Barta bounds for the 2pπ level of AlH¹³⁺ at R = 1

An electron in ℝ³ has H = −½Δ − 13/r_A − 1/r_B in atomic units, with A and B fixed 1 apart. With ξ = r_A+r_B and η = r_B−r_A, 2pπ is ρe^(iφ)f(ξ)g(η), in cylindrical ρ and φ, where f has no node and g has no node. We enclose its energy E without any integral.

Bounds are rounded outwards (lower ones down, upper ones up). Gaps come from the printed bounds.

The atomic ψ = ρe^(iφ)exp(−(13/2)r_A) has Hψ/ψ = −169/8 − 1/r_B, which has no floor. With both cusps, ρe^(iφ)exp(−(13/2)r_A − (1/2)r_B) has Hψ/ψ = −85/4 − (13/4)cos θ, where AB subtends θ at the electron, so −49/2 ≤ E ≤ −18.

For E = −2p², 2r_Ar_B(H−E) acts on fg as the sum of
X = −(ξ²−1)∂² − 4ξ∂ + p²(ξ²−1) − 14ξ and Y = −(1−η²)∂² + 4η∂ + p²(1−η²) − 12η.
X's lowest eigenvalue α and Y's lowest β grow with p and cancel at 2pπ, so α + β ≥ 0 at some p proves E ≥ −2p². By Barta's inequality they lie within the ranges of Xf/f and Yg/g for positive trial functions.

From below, take p = 3.34, t = (ξ−1)/(ξ+1) in [0,1), and f = (ξ+1)^(0.1) e^(−3.34ξ)h(t). Then Xf/f has the term (6.68×2.1 − 14)ξ ≥ 0.028, and the rest is −0.868 − 0.11t − [t(1−t)²h″ + (2 − 15.16t − 0.2t²)h′]/h. Put h = exp(∫v dt) with v = 0.01. That makes the rest
−0.888 + 0.0415t + 0.0022t² − 0.0001t³,
which runs from −0.8880 at t = 0 to −0.8444 at 1. Adding the ξ term's 0.028, α ≥ −0.860.
Put g = exp(∫v dη) with v = 3.02 + 0.25η. Then Yg/g = 11.1556 − 12η − 11.1556η² − (1−η²)(9.3704 + 1.51η + 0.0625η²) + 4η(3.02 + 0.25η)
= 1.7852 − 1.43η − 0.8477η² + 1.51η³ + 0.0625η⁴,
whose turning and end values are 0.9200 at η = −1, 2.1267 at −0.41, 0.8925 at 0.76 and 1.0800 at 1. So β ≥ 0.892, α + β ≥ 0.032, and E ≥ −2(3.34)² ≥ −22.32. Here and below, coefficients are shown rounded, but each step and value uses the exact ones.

From above, take p = 3.31, and f = (ξ+1)^(0.11) e^(−3.31ξ)h(t). Then Xf/f has the term (6.62×2.11 − 14)ξ ≤ −0.0318, and the rest is −0.9482 − 0.1221t − [t(1−t)²h″ + (2 − 15.02t − 0.22t²)h′]/h. Put h = exp(∫v dt) with v = 0.01. That makes the rest
−0.9682 + 0.028t + 0.0024t² − 0.0001t³,
which runs from −0.9682 at t = 0 to −0.9379 at 1. Adding the ξ term's −0.0318, α ≤ −0.969.
Put g = exp(∫v dη) with v = 3.18 + 0.04η. Then Yg/g = 10.9561 − 12η − 10.9561η² − (1−η²)(10.1524 + 0.2544η + 0.0016η²) + 4η(3.18 + 0.04η)
= 0.8037 + 0.4656η − 0.6453η² + 0.2544η³ + 0.0016η⁴,
whose turning and end values are −0.5600 at η = −1, 0.9072 at 0.52 and 0.8800 at 1. So β ≤ 0.908, α + β ≤ −0.061, and E ≤ −2(3.31)² ≤ −21.91.

At p = 3.34, α's floor −0.860 becomes −0.95 without the coefficient 0.01. At p = 3.34, β's floor 0.892 becomes −11.00 without the coefficient 3.02 and −0.08 without the coefficient 0.25. Without (ξ+1)^(0.1), Xf/f would fall like −0.64ξ and give no bound.

Tuning p and the polynomials in the two exponents, of the listed degrees in t and η, gives these bounds on E. It starts from a fit to the finite-difference results below. The slack is how far the floors lie under α and β at the true p.
degrees | lower | upper | gap/(−E) | slack under α, β | time
0, 0 | −74.0 | −5.2 | 311% | 0.1, 13 | 3 ms
0, 1 | −24.6 | −22.0 | 12% | 0.1, 0.9 | 30 ms
1, 2 | −22.24 | −22.08 | 0.72% | 1×10⁻⁵, 0.08 | 70 ms
1, 3 | −22.114 | −22.090 | 0.11% | 1×10⁻⁵, 0.01 | 70 ms
2, 4 | −22.0944 | −22.0913 | 0.014% | <10⁻⁶, 0.002 | 0.1 s
3, 6 | −22.09183 | −22.09170 | 0.00059% | <10⁻⁶, 5×10⁻⁵ | 0.1 s
4, 8 | −22.0917402 | −22.0917331 | 3.2×10⁻⁵% | <10⁻⁶, 2×10⁻⁶ | 0.2 s

Finite differences, uncertified, give E ≈ −22.0917 and α = −β ≈ −0.9338. At degree 2, the best Yg/g touches its floor at −1.00 (weight 0.06) and 0.75 (weight 0.94), the weights being the Lagrange multipliers of the search for the highest floor. As a distribution these have ⟨η⟩ = 0.65 and ⟨η²⟩ = 0.59, against the true 0.72 and 0.55.